The ground-state spin of Fe₆ as a sulfide-bridged prismane

Sites 1, 4 are Fe³⁺ (s = 5/2); sites 2, 3, 5, 6 are Fe²⁺ (s = 2). H = Σ J Sᵢ·Sⱼ over 12 bonds (model values, cm⁻¹):
J = 250 on 1–2, 1–5, 1–6, 2–4, 3–4, 4–5
J = 200 on 1–3, 4–6
J = 150 on 2–6, 3–5
J = 100 on 2–3, 5–6
Without diagonalizing, which total spin from 0 to 13 has the least energy E(S)? M is the total Sᶻ.

Bounds are rounded outwards (lower ones down, upper ones up). Differences and the percentage come from the printed bounds.

Lieb–Mattis fails on the loop 1–2–3–1, with its 3 antiferromagnetic bonds. A best collinear state turns 2, 3, 5, 6 down and frustrates 2–3, 2–6, 3–5, 5–6, for an energy −11500 + 2×2000 = −7500 and |M| = 3.

S(A) sums the spins on the sites A, and a ⊗ b → c gives the sizes of two spins and of their sum. In a coupled state Sᵢ acts as gᵢS(A) (projection theorem), with g = 1 at first. Joining A to B adds the energy K times the product S(A)·S(B), where K = Σ J gᵢgⱼ over the bonds between them:
  Align S(1,4) to 5: g = 1/2.
  Align S(2,3,5,6) to 8: g = 1/4, inner bonds 2×100×4 + 2×150×4 = 2000.
  S(1,4) with S(2,3,5,6), 5 ⊗ 8 → 3: product (12 − 30 − 72)/2 = −45, K = 6×250×(1/4)×(1/2) + 2×200×(1/4)×(1/2) = 237.5, energy −10687.5.
So min E ≤ 2000 − 10687.5 = −8687.5, with S = 3. A matrix-product state certifies E(3) ≤ −8696. Any sector with a lower bound above that is out.

Split H − 1025M into solvable pieces, whose minima add up to a lower bound. M′ is a piece's own M:
  18.75 S(1,2,3)² − 93.75M′ is least at spin 3/2: 18.75×3.75 − 93.75×(3/2) = −70.3125; likewise S(4,5,6)²
  43.75 S(1,2,6)² − 218.75M′ is least at spin 3/2: 43.75×3.75 − 218.75×(3/2) = −164.0625; likewise S(3,4,5)²
  31.25 S(1,3,5)² − 156.25M′ is least at spin 3/2: 31.25×3.75 − 156.25×(3/2) = −117.1875; likewise S(2,4,6)²
  31.25 S(1,5,6)² − 156.25M′ is least at spin 3/2: 31.25×3.75 − 156.25×(3/2) = −117.1875; likewise S(2,3,4)²
  100 S(1,4)·S(2,3,5,6) − 400M′ is least at 5 ⊗ 8 → 3: 100×(−45) − 400×3 = −5700
  25 S(1,4)·S(2,5) is least at 5 ⊗ 4 → 1: 25×(−24) = −600
Bonds in several pieces get their full J: 100 + 87.5 + 37.5 + 25 = 250 on 1–2; 100 + 62.5 + 37.5 = 200 on 1–3; 100 + 2×62.5 + 25 = 250 on 1–5; 100 + 87.5 + 62.5 = 250 on 1–6; 62.5 + 37.5 = 100 on 2–3; 87.5 + 62.5 = 150 on 2–6 (and bonds equivalent by symmetry). The pieces' fields total 400 + 218.75 + 2×156.25 + 93.75 = 1025 on every site. Subtract the squares' s(s+1) terms, 5187.5. The sum is −2×70.3125 − 2×164.0625 − 2×117.1875 − 2×117.1875 − 5700 − 600 − 5187.5 = −12425, so at M = S, E(S) ≥ −12425 + 1025S. That reaches −8696 at S ≈ 3.64, and excludes S ≥ 4.

A moment bound minimizes ⟨H⟩ requiring only ⟨O†O⟩ ≥ 0 for spin polynomials O of a given degree (at degree 3, scalars and vectors on connected sites), and that S² acts as S(S+1) in the moments used. Optimality adds two facts about a sector's lowest state: ⟨[H, Sᵢ·Sⱼ×Sₖ]⟩ = 0, and ⟨[O, [H, O]]⟩ ≥ 0 for O = Σ c Sᵢ·Sⱼ. Certified bounds on E(S) (costs are for S = 3), with a dash where one wasn't run:
S | multiplets | degree 1 (9 moments, <0.1 s) ≥ | degree 2 (75, <0.1 s) ≥ | + optimality (75, 0.1 s) ≥ | + degree 3 (414, 3 s) ≥ | trial ≤
0 | 75 | −9125.1 | −7764.0 | – | – | –
1 | 211 | −9945.9 | −8203.9 | – | – | –
2 | 311 | −10384.1 | −8514.1 | −8513.8 | −8510.0 | −8509.9
3 | 363 | −10681.9 | −8696.4 | −8696.3 | −8696.1 | −8696.0
4 | 365 | −10183.3 | −7750.1 | −7749.9 | −7749.0 | −7748.9
The spins not listed are already excluded.

Degree 1 removes none; degree 2 removes S = 0, 1 and 2. E(3) is enclosed to 0.1 cm⁻¹ (0.0011% of 8696). So the ground state has S = 3, as the collinear state suggests. The lowest level of another spin lies between −8510 + 8696 = 186 and −8509.9 + 8696.1 = 186.2 cm⁻¹ higher.

Uncertified mean ⟨Sᶻᵢ⟩ at M = S = 3 in the last relaxation (trial state in brackets): −1.87 (−1.87) on {1,4}, 1.66 (1.66) on {2,5}, 1.71 (1.71) on {3,6}.